Boundary terms in a cluster bound for the spinless t–V model on the trimerized chain at n = 1/2

Spinless fermions move on an infinite one-dimensional lattice with sites A, B and C in each cell. Each cell's bonds, with the far end's cell offset in brackets, are of two types:
  α (in trimers): A–B, B–C, with t = 1, V = 6
  β (between trimers): C–A(1), with t = 0.7, V = 4.2
Each site has two bonds.

  H = Σ_bonds [−t T_ij + V q_i q_j],

with T_ij = c†_i c_j + h.c. and q_i = n_i − ½. There are n = 1/2 fermions per site, or 3/2 per cell, and e is the ground-state energy per site.

Take the cluster A0 B0 C0 A1 B1 C1 A2 B2, with sites numbered 1 to 8 in that order. Sites are named by position, so B1 is site B of cell 1. Which equalities between the means of equivalent operators raise its lower bound on e most, starting from equal weights?

Bounds are rounded outwards (lower ones down, upper ones up). Gaps and percentages come from the printed numbers.

Averaging a ground state over the lattice's symmetries keeps its energy and gives equivalent terms equal means. The equivalent sites are A ~ C. So if a cluster operator h has the same total coefficient, for each type of term, as one cell of H, then 3e = ⟨h⟩, which is at least the lowest level λ of h over all sectors of particle number. Particle–hole symmetry makes a chemical potential unnecessary. A cluster's means refer to the lowest state of h, or to a mixture if there are several. The cluster has the bonds α 12 23 45 56 78, β 34 67. Equal weights give
  h = −0.4(T_12 + T_23 + T_45 + T_56 + T_78) − 0.35(T_34 + T_67) + 2.4(q_1 q_2 + q_2 q_3 + q_4 q_5 + q_5 q_6 + q_7 q_8) + 2.1(q_3 q_4 + q_6 q_7),
and e ≥ −1.55747. The largest sector has 70 states. Some of the means that should agree are (uncertified)
  T_12 0.641, T_23 0.276, T_45 0.295, T_56 0.498, T_78 0.699;
  q_1 q_2 −0.239, q_2 q_3 −0.186, q_4 q_5 −0.199, q_5 q_6 −0.231, q_7 q_8 −0.242;
  T_34 0.458, T_67 0.223;
  q_3 q_4 −0.227, q_6 q_7 −0.172.

Upper bounds come from trial states. Uncorrelated sites, filled at random, have energy 0. A Hartree–Fock state in a doubled cell (densities that differ by up to 0.91 on equivalent sites) gives e ≤ −1.49889. A matrix-product state of bond dimension 16 gives e ≤ −1.50202. A gap is the distance from a lower bound to −1.50202, relative to the energy 1.50202 gained over the uncorrelated sites.

If operators F and G are equivalent in the lattice, a multiple of F − G may be added to h, and the best one forces ⟨F⟩ = ⟨G⟩. For the five types of operator whose means disagree most, among simple ones on up to three orbitals, imposing just the most violated relation gives
  T_78 − T_23, with mean 0.423: e ≥ −1.53888;
  T_34 − T_67, with mean 0.235: e ≥ −1.55101;
  T_47 − T_14, with mean 0.114: e ≥ −1.55502;
  T_25 − T_58, with mean 0.085: e ≥ −1.55597;
  q_2 q_3 − q_7 q_8, with mean 0.056: e ≥ −1.53845.
Each step below makes such trials and keeps the best, reoptimizing all coefficients. An arrow is a translation, and ~ another symmetry.
step | F | G | their sites | ⟨F⟩, ⟨G⟩ before | both after | lower bound | its rise as a share of the starting gap
1 | q_2 q_3 | q_7 q_8 | B0 C0 ~ A2 B2 | −0.186, −0.242 | −0.225 | −1.53845 | 34%
2 | T_78 | T_23 | A2 B2 ~ B0 C0 | 0.638, 0.318 | 0.444 | −1.52759 | 20%
3 | T_67 | T_34 | C1 A2 → C0 A1 | 0.398, 0.274 | 0.319 | −1.52312 | 8.1%
4 | q_3 q_6 | q_1 q_4 | C0 C1 ~ A0 A1 | −0.175, −0.207 | −0.191 | −1.51803 | 9.2%
5 | q_3 q_4 | q_6 q_7 | C0 A1 → C1 A2 | −0.206, −0.219 | −0.215 | −1.51470 | 6.0%
6 | q_4 T_13 | q_3 T_46 | A1 A0 C0 ~ C0 A1 C1 | 0.040, 0.026 | 0.033 | −1.51371 | 1.8%
7 | T_38 | T_27 | C0 B2 ~ B0 A2 | 0.069, 0.032 | 0.051 | −1.51344 | 0.5%
8 | q_8 T_57 | q_5 T_24 | B2 B1 A2 → B1 B0 A1 | 0.024, 0.019 | 0.021 | −1.51330 | 0.3%
9 | T_56 | T_78 | B1 C1 ~ A2 B2 | 0.391, 0.386 | 0.388 | −1.51329 | 0.02%
10 | T_47 | T_36 | A1 A2 ~ C0 C1 | −0.066, −0.071 | −0.069 | −1.51329 | 0%

At step 4 the largest mismatch, 0.110 between T_78 and T_45, would have gained 0.00206, against 0.00509 for the one kept. Steps 4, 6, 7, 8 and 10 bring in operators that h did not contain. Rounded to three decimals, the final certificate adds to h
  2.388(q_2 q_3 − q_7 q_8) + 0.405(T_78 − T_23) + 0.099(T_67 − T_34) + 1.365(q_3 q_6 − q_1 q_4) + 1.56(q_3 q_4 − q_6 q_7) + 0.478(q_4 T_13 − q_3 T_46) + 0.042(T_38 − T_27) + 0.127(q_8 T_57 − q_5 T_24) + 0.015(T_56 − T_78) + 0.007(T_47 − T_36).
With 0, 1, 2, … fermions the lowest levels are about 4.05, −1.32, −3.88, −4.540, −4.540, −4.540, −3.88, −1.32, 4.05. The proved minimum gives e ≥ −4.53986/3 ≥ −1.51329.

Optimizing the weights of H's terms imposes 10 relations and gives −1.51328. Whole families add to that:
family | more relations | lower bound | share of that gap closed
+ q_i q_j | 10 | −1.51238 | 8.0%
+ q_k T_ij | 33 | −1.51267 | 5.4%
+ T_ij | 4 | −1.51312 | 1.4%
+ the families on up to two orbitals together | 14 | −1.51217 | 10%
+ the families on up to three orbitals together | 47 | −1.51197 | 12%
The single families' largest mismatches at the optimized weights are q_2 q_7 −0.183 against q_3 q_8 −0.187; q_7 T_28 −0.020 against q_3 T_28 −0.024; T_38 0.070 against T_27 0.039.
The last row took 2 s from a warm start, and the ten chosen relations reach 97% of its gain over their starting point.

The gap 0.00995 of the best bound splits among the terms of H by the difference of their uncertified means:
term | coefficient per site | mean in the bound | in the best trial state | part of the gap
T_ij on α bonds | −2/3 | 0.38107 | 0.35760 | 0.01565
q_i q_j on α bonds | 4 | −0.22219 | −0.22636 | −0.01668
T_ij on β bonds | −7/30 | 0.29550 | 0.23313 | 0.01455
q_i q_j on β bonds | 1.4 | −0.21444 | −0.21698 | −0.00356
These approximate parts add up to 0.00996.

Result: −1.51197 ≤ e ≤ −1.50202, a gap of 0.66%. The lower bound comes from adding the families on up to three orbitals together, by a separate certificate that is not shown.